Electron capture from hydrogen (n = 3) into O⁷⁺ (n = 17)

An electron in ℝ³ has H = −½Δ − 8/r_A − 1/r_B in atomic units, with A and B fixed R apart. In ξ = (r_A+r_B)/R and η = (r_B−r_A)/R, the level 17uπ of OH⁸⁺ has axial angular momentum m = 1, one node in ξ and 14 nodes in η, and 18vπ has one more in η (the names are those of the united atom). How close do their energies E come for 90 ≤ R ≤ 140?

Bounds are rounded outwards (lower ones down, upper ones up). Percentages and the tables' bounds on the gap come from the printed numbers.

A's n = 17 parabolic state with n₁ = 1, n₂ = 14 has E ≈ −0.1107 − 1/R − 663/(16R²) − 1639/R³, and B's n = 3 state with n₂ = 0 has E ≈ −1/18 − 8/R + 36/R² + 72/R³. To order 1/R these uncertified curves meet at 7/(287/5202) = 127, and with all their terms at 112. Their combinations have 14 + 0 = 14 or 15 nodes in η.

With E = −2p²/R², 2r_Ar_B(H−E) is the sum of X = −∂(ξ²−1)∂ + 1/(ξ²−1) + p²(ξ²−1) − 9Rξ on ξ > 1 and Y = −∂(1−η²)∂ + 1/(1−η²) + p²(1−η²) − 7Rη on |η| < 1. Both levels use X's second eigenvalue α, with Y's 15th or 16th β. Those never coincide, so 17uπ and 18vπ can't cross. As α + β grows with p and vanishes at a level, the level is above a trial energy exactly when α + β > 0 there. On Laguerre and Legendre series, X and Y are diagonal plus a sum of squares. Dropping the squares beyond a cut gives exact floors under α and β, and zeroing the coefficients beyond it gives ceilings.
At R = 110.915 and p = 27.7287, 17uπ has α ≤ −850.633 and β ≤ 850.628, so α + β ≤ −0.005, and 18vπ has α ≥ −850.6331 and β ≥ 850.6349, so α + β ≥ 0.0018. In Y, 768.9(1−η²) − 776.4η crests at η = −0.50 with the value 964.9, 114.3 above 17uπ's β ≈ 850.6, so the electron has to tunnel from B to A.

At 110.915, cuts at N Laguerre and L Legendre terms give:
N | L | 17uπ | 18vπ | apart by at least | time
5 | 42 | [−0.12569, −0.12499] | [−0.12513, −0.12481] | overlap | 40 ms
5 | 46 | [−0.12513, −0.12499] | [−0.12506, −0.12499] | overlap | 50 ms
6 | 46 | [−0.1250073, −0.1250002] | [−0.1250022, −0.1249977] | overlap | 50 ms
6 | 50 | [−0.1250029, −0.1250008] | [−0.1250004, −0.1249988] | 0.0000004 | 50 ms
7 | 50 | [−0.12500098, −0.12500093] | [−0.12499900, −0.12499895] | 0.00000193 | 50 ms
8 | 54 | [−0.12500095, −0.12500094] | [−0.12499896, −0.12499895] | 0.00000198 | 50 ms

From 90 to 140 the two trade places. The last column has each one's probability (uncertified) of being on B's side of the crest in Y's potential.
R | 17uπ | 18vπ | gap ≤ | on B
90 | [−0.1406, −0.1405] | [−0.1314, −0.1313] | 0.0093 | >0.99, 0.02
110.905 | [−0.1250063, −0.1250062] | [−0.1250018, −0.1250017] | 4.6×10⁻⁶ | 0.95, 0.05
110.911 | [−0.1250029, −0.1250028] | [−0.1250004, −0.1250003] | 2.6×10⁻⁶ | 0.81, 0.19
110.915 | [−0.125000943, −0.125000942] | [−0.124998957, −0.124998956] | 1.99×10⁻⁶ | 0.49, 0.51
110.918 | [−0.1250000, −0.1249999] | [−0.1249976, −0.1249975] | 2.5×10⁻⁶ | 0.23, 0.77
110.925 | [−0.1249982, −0.1249981] | [−0.1249937, −0.1249936] | 4.6×10⁻⁶ | 0.05, 0.95
140 | [−0.1209, −0.1208] | [−0.1110, −0.1109] | 0.010 | <0.01, >0.99

A table says nothing between its rows, but the product RE falls as R grows, by the virial theorem. So on a stretch [x, y] the gap is at least (y × 18vπ's floor at y − x × 17uπ's ceiling at x)/y. For instance,
on [130, 140], (130×0.1219 − 140×0.111)/140 ≥ 0.00219;
on [123.3, 130], (123.3×0.1228 − 130×0.1151)/130 ≥ 0.00137;
on [119, 123.3], (119×0.1235 − 123.3×0.1183)/123.3 ≥ 0.000893;
on [110.9152, 110.9162], (110.9152×0.1250008 − 110.9162×0.1249985)/110.9162 ≥ 1.17×10⁻⁶;
on [110.9142, 110.9152], (110.9142×0.12500127 − 110.9152×0.12499888)/110.9152 ≥ 1.26×10⁻⁶;
on [110.9131, 110.9142], (110.9131×0.1250017 − 110.9142×0.1249993)/110.9142 ≥ 1.16×10⁻⁶;
on [94.4, 100.5], (94.4×0.1367 − 100.5×0.1276)/100.5 ≥ 0.000802;
on [90, 94.4], (90×0.1405 − 94.4×0.1296)/94.4 ≥ 0.00435.
48 stretches prove a gap of at least 1.00×10⁻⁶, 69 stretches (6.3 s) prove 1.80×10⁻⁶, and 113 stretches (7.9 s) prove 1.95×10⁻⁶. So the least gap is in [1.95×10⁻⁶, 1.99×10⁻⁶], which fixes it to 2.1%; its top end is 0.0036% of hydrogen's n = 3 binding energy.

The slopes of the two series differ by 7/R² − 155/R³ − 5134/R⁴ = 0.000421 at R = 111. With that, Landau–Zener theory (no bound) gives even odds of capture in one passage at the radial speed π(1.99×10⁻⁶)²/(2 ln 2 × 0.000421) = 2.1×10⁻⁸.